Exactly solvable pieces for the SU(3) Heisenberg model on the stacked dice lattice, J = (1, 2/3, 2/3)

SU(3) spins, each with three colours, sit on the infinite stacked dice lattice (identical layers directly above each other). Its 3D cell has three sites (A, B1, B2), and B1(1,0,0) is B1 shifted by (1,0,0) cells. Each cell's nine bonds form three symmetry classes:
class 1, J₁ = 1: A–B1, A–B1(1,0,0), A–B1(0,1,0), A–B2, A–B2(−1,0,0), A–B2(0,−1,0) (in a layer, making sheets)
class 2, J₂ = 2/3: B1–B1(0,0,1), B2–B2(0,0,1) (between layers, making chains)
class 3, J₃ = 2/3: A–A(0,0,1) (between layers, making chains)
H = Σ J Pᵢⱼ counts each bond once, and Pᵢⱼ swaps two sites' colours. Bound the ground-state energy per site, e.

Decimal bounds are rounded outwards (lower ones down, upper ones up). Gaps and percentages come from the printed numbers.

Let pₖ be the mean of ⟨P⟩ over class k. The classes have 2, 2/3 and 1/3 bonds per site, so e = 2p₁ + (4/9)p₂ + (2/9)p₃. An operator inequality on a small piece, averaged over its symmetry copies, constrains p₁, p₂ and p₃ in any state. Minimizing e under such constraints gives a lower bound. A piece's sites are numbered as listed. The sum C of all swaps within a set equals Σ (column − row) over the boxes of its Young diagram, which has at most three rows, and subsets' diagrams combine by the Littlewood–Richardson rule. Diagrams are given by row lengths, in the order of the C terms.

Single bonds allow −1 ≤ p₁, p₂, p₃ ≤ 1, so e ≥ −8/3, with the optimum p = (−1, −1, −1).

Stars.
(a) On the five-arm star {B1, A, A(−1,0,0), A(0,−1,0), B1(0,0,1), B1(0,0,−1)}, P₁₂+P₁₃+P₁₄+P₁₅+P₁₆ = C(1…6) − C(2…6) has minimum −2, at [3,2,1] [3,2] (C = 0, 2) and [4,1,1] [4,1] (C = 3, 5), and next −1, for example at [2³] [2,2,1] (C = −3, −2). Its bonds 1–2, 1–3, 1–4 (class 1) and 1–5, 1–6 (class 2) give 3p₁ + 2p₂ ≥ −2, which the last optimum's −5 violates.
(b) On the six-arm star {A, B1, B2, B1(1,0,0), B1(0,1,0), B2(−1,0,0), B2(0,−1,0)}, P₁₂+P₁₃+P₁₄+P₁₅+P₁₆+P₁₇ = C(1…7) − C(2…7) has minimum −2, at [3,3,1] [3,3] (C = 1, 3), [4,2,1] [4,2] (C = 3, 5) and [5,1,1] [5,1] (C = 7, 9), and next −1. Its six bonds of class 1 give 6p₁ ≥ −2, which the last optimum's −6 violates.
(c) On the eight-arm star {A, B1, B2, A(0,0,1), A(0,0,−1), B1(1,0,0), B1(0,1,0), B2(−1,0,0), B2(0,−1,0)}, P₁₂+P₁₃+P₁₄+P₁₅+P₁₆+P₁₇+P₁₈+P₁₉ = C(1…9) − C(2…9) has minimum −2, at [4,4,1] [4,4] (C = 6, 8), [5,3,1] [5,3] (C = 8, 10), [6,2,1] [6,2] (C = 12, 14) and others, and next −1. Its bonds 1–2, 1–3, 1–6, 1–7, 1–8, 1–9 (class 1) and 1–4, 1–5 (class 3) give 6p₁ + 2p₃ ≥ −2, which the last optimum's −8 violates.
By (a), (b) and (c), e = (2/9)(3p₁ + 2p₂) + (1/9)(6p₁) + (1/9)(6p₁ + 2p₃) ≥ −4/9 − 2/9 − 2/9 = −8/9, now at p = (−1/3, −1/2, 0).

Complete multipartite pieces.
(d) On the square {A, A(1,0,0), B2, B1(1,0,0)} (opposite corners first), P₁₃+P₁₄+P₂₃+P₂₄ = C(1…4) − C(3,4) − C(1,2) has minimum −2, at [2,1,1] [2] [1,1] (C = −2, 1, −1) and [2,2] [2] [2] (C = 0, 1, 1), up to swapping like groups of sites, and next 0, for example at [2,1,1] [1,1] [1,1] (C = −2, −1, −1). Its four bonds of class 1 give 4p₁ ≥ −2, which the last optimum's −4/3 satisfies.
They gain nothing, as p = (−1/3, −1/2, 0) still satisfies both inequalities kept for these pieces. The other is 2p₁ + p₂ + p₃ ≥ −2, from equal weights on the square {A, B1(0,0,1), B1, A(0,0,1)} (opposite corners first).

Trial states give upper bounds.
A group of n sites, antisymmetrized in n colours, has P = −1 inside. Between groups of n and m sites with s colours in common, ⟨P⟩ = s/(nm).
Colour {A, B1(0,1,0)} with 1,2, {B1} with 3, {B2} with 3 and {A(0,0,1), B2(−1,0,1)} with 1,2, and repeat by (1,0,0), (0,1,1) and (0,1,−1). Then p₁ = (2 × (−1) + 6 × 0 + 4 × 1/2)/12 = 0, p₂ = 0 and p₃ = 1/2, so e ≤ 1/9 < 0.1112.
Colour {A, B2, B1(0,1,0)} with 1,2,3, and repeat in every cell. Then p₁ = (2 × (−1) + 4 × 1/3)/6 = −1/9, p₂ = 1/3 and p₃ = 1/3, so e ≤ 0.
Random colours have e = 8/9, and the second state gains 8/9 on that.

Each row keeps the pieces above it, except in the last column. Gaps run from the exact fractions above to the 0 of the second state, relative to that gain.
pieces added | inequalities kept for these pieces (the strongest for each left side) | e ≥ | gap | e ≥ from these and single bonds
single bonds | 6 | −2.6667 | 300% | −2.6667
stars | 12 | −0.8889 | 100% | −0.8889
complete multipartite pieces | 2 | −0.8889 | 100% | −1.4445
The last column also rests on:
  for complete multipartite pieces, e = (2/9)p₂ + (7/18)(4p₁) + (2/9)(2p₁ + p₂ + p₃) ≥ −2/9 − 7/9 − 4/9 = −13/9
Of the inequalities kept in all rows together, nine aren't printed above, as no bound in the table needs them.

So −0.8889 ≤ e ≤ 0.0000. The second state leaves slack 7/3 in (a), 4/3 in (b) and 2 in (c). Multiplied by 2/9, 1/9 and 1/9, that is 58%, 17% and 25% of the gap of 8/9. With e ≤ 0, single bonds and the lettered inequalities force −0.334 ≤ p₁ ≤ 0.334.

Varying J₃ alone needs no new inequality. The bound is then a broken line:
J₃ | optimal p | e ≥
0 to 4/3 | (−1/3, −1/2, 0) | −8/9
4/3 to 2 | (0, −1, −1) | −4/9 − (1/3)J₃